Local energies for hard-core bosons on a graph of six sites and nine bonds

The bonds ⟨ij⟩ are 1–2, 1–3, 2–4, 2–5, 2–6, 3–4, 3–5, 3–6, 5–6. N bosons, at most one to a site, have H = Σ [V nᵢnⱼ − t(bᵢ†bⱼ + bⱼ†bᵢ)]. Enclose the lowest eigenvalue E₀ for
  (a) N = 2; t = 3; V = 3 on 5–6 and 1 elsewhere
  (b) N = 2; t = 2 on 1–2, 1–3, 2–4, 3–4 and 1 elsewhere; V = 4 on 2–5, 2–6, 3–5, 3–6 and 3 elsewhere
  (c) N = 2; t = 2; V = 6 on 1–2, 1–3, 2–4, 3–4 and −1 elsewhere

Bounds are rounded outwards (lower ones down, upper ones up). Percentages come from the rounded numbers as printed.

(a) No off-diagonal element is positive, so by Perron–Frobenius some ground state is nonnegative and has every symmetry. Up to the site permutations (1 4), (2 3) and (5 6), the amplitudes (with their weights) are ψ₁ on 110000 (4), ψ₂ on 100100 (1), ψ₃ on 100010 (4), ψ₄ on 011000 (1), ψ₅ on 010010 (4), ψ₆ on 000011 (1). The weight w counts the configurations that share an amplitude. H is symmetric for the squared norm Σ wψ², and ⟨H⟩ = Σ wψ(Hψ)/Σ wψ². On the amplitudes, H acts as
  (Hψ)₁ = ψ₁ − 3ψ₂ − 6ψ₃ − 3ψ₄
  (Hψ)₂ = −12ψ₁
  (Hψ)₃ = −6ψ₁ − 3ψ₃ − 6ψ₅
  (Hψ)₄ = −12ψ₁ − 12ψ₅
  (Hψ)₅ = −6ψ₃ − 3ψ₄ − 2ψ₅ − 3ψ₆
  (Hψ)₆ = −12ψ₅ + 3ψ₆
The row sums are −11, −12, −15, −24, −14, −9, so E₀ ≥ −24 (Gershgorin).

For any positive ψ, the lowest level is a weighted average of the entry-by-entry ratios Hψ/ψ, as the overlap of ψ with that nonnegative ground state shows. So the least ratio is a lower bound (Barta), while ⟨H⟩ is an upper bound. ψ = (3, 3, 3, 5, 3, 2) gives Hψ = (−39, −36, −45, −72, −45, −30), with ratios −13, −12, −15, −14.4, −15, −15. The least gives E₀ ≥ −15, and ⟨H⟩ = (−468 − 108 − 540 − 360 − 540 − 60)/(36 + 9 + 36 + 25 + 36 + 4) = −1038/73 ≤ −14.2191.

ψ = (10, 9, 12, 19, 13, 9) gives Hψ = (−146, −120, −174, −276, −182, −129), with ratios of about −14.6, −13.33, −14.5, −14.53, −14, −14.33. The least gives E₀ ≥ −73/5 = −14.6, and ⟨H⟩ = (−5840 − 1080 − 8352 − 5244 − 9464 − 1161)/(400 + 81 + 576 + 361 + 676 + 81) ≤ −14.3177.

ψ = (32, 27, 38, 61, 40, 28) gives Hψ = (−460, −384, −546, −864, −575, −396), with ratios of about −14.375, −14.22, −14.37, −14.16, −14.375, −14.14. The least gives E₀ ≥ −115/8 = −14.375, and ⟨H⟩ = (−58880 − 10368 − 82992 − 52704 − 92000 − 11088)/(4096 + 729 + 5776 + 3721 + 6400 + 784) ≤ −14.3230.

Hence −14.375 ≤ E₀ ≤ −14.3230, a gap of 0.36% of the trial energy's depth below the best unsymmetrized configuration (at 0). Numerically (uncertified) E₀ ≈ −14.3235, so the lower bound has over 99% of the slack.

(b) Now
  (Hψ)₁ = 3ψ₁ − 2ψ₂ − 2ψ₃ − 2ψ₄
  (Hψ)₂ = −8ψ₁
  (Hψ)₃ = −2ψ₁ − ψ₃ − 4ψ₅
  (Hψ)₄ = −8ψ₁ − 4ψ₅
  (Hψ)₅ = −4ψ₃ − ψ₄ + 3ψ₅ − ψ₆
  (Hψ)₆ = −4ψ₅ + 3ψ₆
The row sums are −3, −8, −7, −12, −3, −1, so E₀ ≥ −12.

ψ = (3, 4, 4, 6, 3, 2) gives Hψ = (−19, −24, −22, −36, −15, −6), with ratios of about −6.33, −6, −5.5, −6, −5, −3. The least gives E₀ ≥ −19/3 ≥ −6.3334, and ⟨H⟩ = (−228 − 96 − 352 − 216 − 180 − 12)/(36 + 16 + 64 + 36 + 36 + 4) = −271/48 ≤ −5.6458.

ψ = (7, 10, 7, 13, 5, 3) gives Hψ = (−39, −56, −41, −76, −29, −11), with ratios of about −5.57, −5.6, −5.86, −5.85, −5.8, −3.67. The least gives E₀ ≥ −41/7 ≥ −5.8572, and ⟨H⟩ = (−1092 − 560 − 1148 − 988 − 580 − 33)/(196 + 100 + 196 + 169 + 100 + 9) = −4401/770 ≤ −5.7155.

ψ = (35, 49, 37, 67, 26, 12) gives Hψ = (−201, −280, −211, −384, −149, −68), with ratios of about −5.74, −5.71, −5.70, −5.73, −5.73, −5.67. The least gives E₀ ≥ −201/35 ≥ −5.7429, and ⟨H⟩ = (−28140 − 13720 − 31228 − 25728 − 15496 − 816)/(4900 + 2401 + 5476 + 4489 + 2704 + 144) ≤ −5.7237.

Hence −5.7429 ≤ E₀ ≤ −5.7237, a gap of 0.34% of the trial energy's depth below the best unsymmetrized configuration (at 0). Numerically E₀ ≈ −5.7238, so the lower bound has over 99% of the slack.

(c) Now
  (Hψ)₁ = 6ψ₁ − 2ψ₂ − 4ψ₃ − 2ψ₄
  (Hψ)₂ = −8ψ₁
  (Hψ)₃ = −4ψ₁ − 2ψ₃ − 4ψ₅
  (Hψ)₄ = −8ψ₁ − 8ψ₅
  (Hψ)₅ = −4ψ₃ − 2ψ₄ − 3ψ₅ − 2ψ₆
  (Hψ)₆ = −8ψ₅ − ψ₆
The row sums are −2, −8, −10, −16, −11, −9, so E₀ ≥ −16.

ψ = (2, 2, 3, 5, 4, 4) gives Hψ = (−14, −16, −30, −48, −42, −36), with ratios −7, −8, −10, −9.6, −10.5, −9. The least gives E₀ ≥ −21/2 = −10.5, and ⟨H⟩ = (−112 − 32 − 360 − 240 − 672 − 144)/(16 + 4 + 36 + 25 + 64 + 16) = −1560/161 ≤ −9.6894.

ψ = (4, 4, 7, 12, 10, 9) gives Hψ = (−36, −32, −70, −112, −100, −89), with ratios of about −9, −8, −10, −9.33, −10, −9.89. The least gives E₀ ≥ −10, and ⟨H⟩ = (−576 − 128 − 1960 − 1344 − 4000 − 801)/(64 + 16 + 196 + 144 + 400 + 81) = −8809/901 ≤ −9.7769.

ψ = (27, 23, 53, 84, 76, 69) gives Hψ = (−264, −216, −518, −824, −746, −677), with ratios of about −9.78, −9.39, −9.77, −9.81, −9.82, −9.81. The least gives E₀ ≥ −373/38 ≥ −9.8158, and ⟨H⟩ = (−28512 − 4968 − 109816 − 69216 − 226784 − 46713)/(2916 + 529 + 11236 + 7056 + 23104 + 4761) ≤ −9.7981.

Hence −9.8158 ≤ E₀ ≤ −9.7981, a gap of 0.20% of the trial energy's depth below the best unsymmetrized configuration (at −1). Numerically E₀ ≈ −9.7984, so the lower bound has 98% of the slack.